The transverse-field Ising model on a 15-site fragment of the body-centred cubic lattice, at Γ = 4

With Pauli matrices on 15 sites, H = C − Γ Σ Xᵢ and C = Σ J ZᵢZⱼ over 28 bonds:
J = 2 on 1–3, 1–4, 2–3, 2–4, 3–6, 3–9, 4–8, 4–9, 5–10, 5–11, 6–10, 8–11, 10–14, 10–15, 11–14, 11–15
J = 1 on 6–12, 8–13, 9–12, 9–13, 12–15, 13–15
J = −1 on 3–7, 4–7, 7–10, 7–11, 7–12, 7–13
Bound the lowest energy E₀.

Bounds are rounded outwards (lower ones down, upper ones up), and the values g(b) are rounded down before they are summed. Errors come from the printed bounds.

C is least, −44, in 2 configurations, such as {3,4,7,10,11,12,13} down. So −44 − 15×4 = −104 ≤ E₀ ≤ −60, the energy with every X = 1. Give each site half of its bonds' energy, of size at most ½Σ|J|. Xᵢ anticommutes with that, so E₀ ≥ −6×√(4² + 2²) − 2×√(4² + 2.5²) − 3×√(4² + 3²) − 4×√(4² + 4.5²) ≥ −75.350.

No off-diagonal element is positive, so E₀ ≥ min Hψ/ψ over configurations, for any ψ > 0 (Barta). Take ψ = r^(C/2) with r = 0.8932. If flipping site i raises C by 2bᵢ, then Hψ/ψ = Σ g(bᵢ) with g(b) = −b/2 − 4×0.8932ᵇ, which is at least −5.948 at b = 9, −5.315 at 7, −5.032 at 6, −4.775 at 5, −4.546 at 4, −4.351 at 3, −4.192 at 2, −4.073 at 1, −4 at 0, −3.979 at −1, −4.014 at −2, −4.114 at −3, −4.285 at −4, −4.536 at −5, −4.878 at −6, −5.319 at −7, −6.555 at −9. The worst configuration at 8 of the 39 values of C:
C | configurations | down spins of the worst | Hψ/ψ
−44 | 2 | {3,4,7,10,11,12,13} | 4g(9) + 3g(6) + 2g(5) + 6g(4) ≥ −75.714
−36 | 12 | {3,4,7,10,11,12} | 4g(9) + g(5) + 8g(4) + g(3) + g(−4) ≥ −73.571
−34 | 4 | {3,4,6,7,10,11,12,13} | 2g(9) + 3g(6) + 3g(5) + 5g(4) + g(2) + g(−5) ≥ −72.775
−12 | 934 | {1,2,5…9} | 2g(7) + g(6) + 2g(5) + 3g(4) + 2g(0) + 2g(−1) + g(−4) + 2g(−6) ≥ −68.849
0 | 4788 | {3,4,7,12} | 2g(9) + 4g(4) + g(1) + g(0) + g(−1) + 4g(−4) + 2g(−9) ≥ −72.382
14 | 696 | {1,6,7,9} | g(6) + g(5) + g(4) + g(3) + g(0) + g(−1) + g(−2) + 3g(−4) + 2g(−5) + 2g(−6) + g(−9) ≥ −68.935
36 | 12 | {7,12} | g(4) + g(−3) + 8g(−4) + g(−5) + 4g(−9) ≥ −73.696
44 | 2 | {7} | 6g(−4) + 2g(−5) + 3g(−6) + 4g(−9) ≥ −75.636
The other 31 values of C give at least −73.201, so Barta's bound is E₀ ≥ −75.714.

The eigenvector certifies −66.70404 ≤ E₀ ≤ −66.70403. It has mean X ≈ 0.79, and weight ≈ 0.070 on the 2 minima of C. Optimized Barta and Rayleigh bounds, with sizes counted after symmetry, and errors from that upper end relative to the 6.70403 that it gains below −60:
  log ψ ∝ C (1 parameter): −75.693 (134%) and −65.890 (12%)
  a weight per bond (7 parameters): −75.221 (127%) and −65.941 (11%)
  + ZᵢZⱼ at distance 2 (21 parameters, 0.4 s): −69.336 (39%) and −66.543 (2.4%)
  + all ZᵢZⱼ (29 parameters, 0.3 s): −68.241 (23%) and −66.622 (1.2%)
  + any function of each bᵢ (44 parameters, 0.7 s): −67.438 (11%) and −66.673 (0.46%)
Minimizing ⟨H⟩ subject only to ⟨O†O⟩ ≥ 0 needs no enumeration. It gives −67.764 (16%; 93 moments) with O spanned by 1 and single Paulis, −67.764 (16%; 216 moments) with bond ZZ too and −66.883 (2.7%; 1488 moments, 3 s) with all bond strings.

The two simple lower bounds at other fields, each retuned:
Γ | anticommutation ≥ | r | Barta ≥ | E₀ ≤
0.25 | −44.18 | 0.633 | −44.36 | −44.08
1 | −46.73 | 0.757 | −47.36 | −45.41
3 | −63.81 | 0.8675 | −64.32 | −56.60
10 | −156.99 | 0.9521 | −157.08 | −151.97